The quadrupole polarizability of a sextic sombrero well, in two dimensions

One particle moves in the 2D continuum with H = −½∇² + V and V = −4r² + 2r⁶. The positive function ψ = exp(−r⁴/2) solves Hψ = Eψ with E = 0, and so is the ground state. For W = r² cos 2φ, bound α = 2⟨Wψ|(H − E)⁻¹|Wψ⟩/⟨ψ|ψ⟩ from both sides, using only averages in ψ. Bounds are rounded outwards. Widths are taken from the printed bounds; other table entries, intermediate steps and diagnostics use unrounded values.

As an exception, percentages come from the printed numbers.

The density ψ² has ⟨r²⟩ ≈ 0.564190, ⟨r⁴⟩ ≈ 0.500000 and ⟨r⁶⟩ ≈ 0.564190. With u = rψ′/ψ, ⟨u²r²⟩ ≈ 4.51352, ⟨u²r⁴⟩ ≈ 7.50000 and ⟨u²r⁶⟩ ≈ 13.5406, and by parts ⟨2urᵏ⟩ = −(k + 2)⟨rᵏ⟩. The angular factor Y = cos 2φ has mean square 1/2, and −r²∇²Y = 4Y.

For a trial response Fψ, the energy above E is ½⟨|∇F|²⟩, so Hylleraas's principle reads α ≥ ⟨4FW − |∇F|²⟩. With F = f(r)Y this is (1/2)⟨4fr² − f′² − 4f²/r²⟩. The best multiple of r² gives Kirkwood's α ≥ (1/2)×1.0000²/4.5135 ≈ 0.1107. Adding r⁴ gives the matrix [4.51352, 6.00000; 6.00000, 11.2838] and source v = (1.00000, 1.12838), so f = 0.3023 r² − 0.06075 r⁴ and α ≥ (1/2)×0.233766 ≈ 0.11688.

From above, take any flow J that carries the induced charge, −∇·(ψ²J) = 2ψ²W. Then ⟨4FW − |∇F|²⟩ = ⟨|J|² − |J − ∇F|²⟩, so α ≤ ⟨|J|²⟩ (Thomson's principle), with no need for a gap. For J = aY r̂ + br∇Y, any a(r) fixes 4b = 2r³ + ra′ + (1 + 2u)a, and α ≤ (1/2)⟨a² + 4b²⟩. A purely angular flow gives α ≤ (1/2)⟨r⁶⟩ ≈ 0.2821. For a = cr, the bound is (1/8)[2.25676 − 2×4.00000c + Bc²], with B = 4×4.51352 − 8×0.564190 ≈ 13.5406. At c ≈ 0.2954 it is α ≤ 0.1344. Two terms have B = [13.5406, 18.0000; 18.0000, 29.3379] and the source 4v, so a = 0.4929 r − 0.1486 r³ and α ≤ 0.11946.

With n terms on each side (powers 2, 4, 6, 8, … in f, and one lower in a):
n | ms | α ≥ | α ≤ | width/α
1 | 0.7 | 0.110 | 0.135 | 21%
2 | 1 | 0.1168 | 0.1195 | 2.3%
3 | 2 | 0.11730 | 0.11762 | 0.27%
4 | 3 | 0.117338 | 0.117376 | 0.032%
6 | 7 | 0.11734170 | 0.11734226 | 0.00048%
8 | 15 | 0.1173417274 | 0.1173417357 | 7.1×10⁻⁶%

Before rounding, the width is exactly ⟨|J − ∇F|²⟩. The flow accounts for 71% of it at n = 1 and 80% at n = 2. Kirkwood's value, 0.110778, is 5.6% too low. Read backwards with the last row, Unsöld's α ≤ 2⟨W²⟩/Δ limits the gap Δ from E to this channel's spectrum to at most 4.262.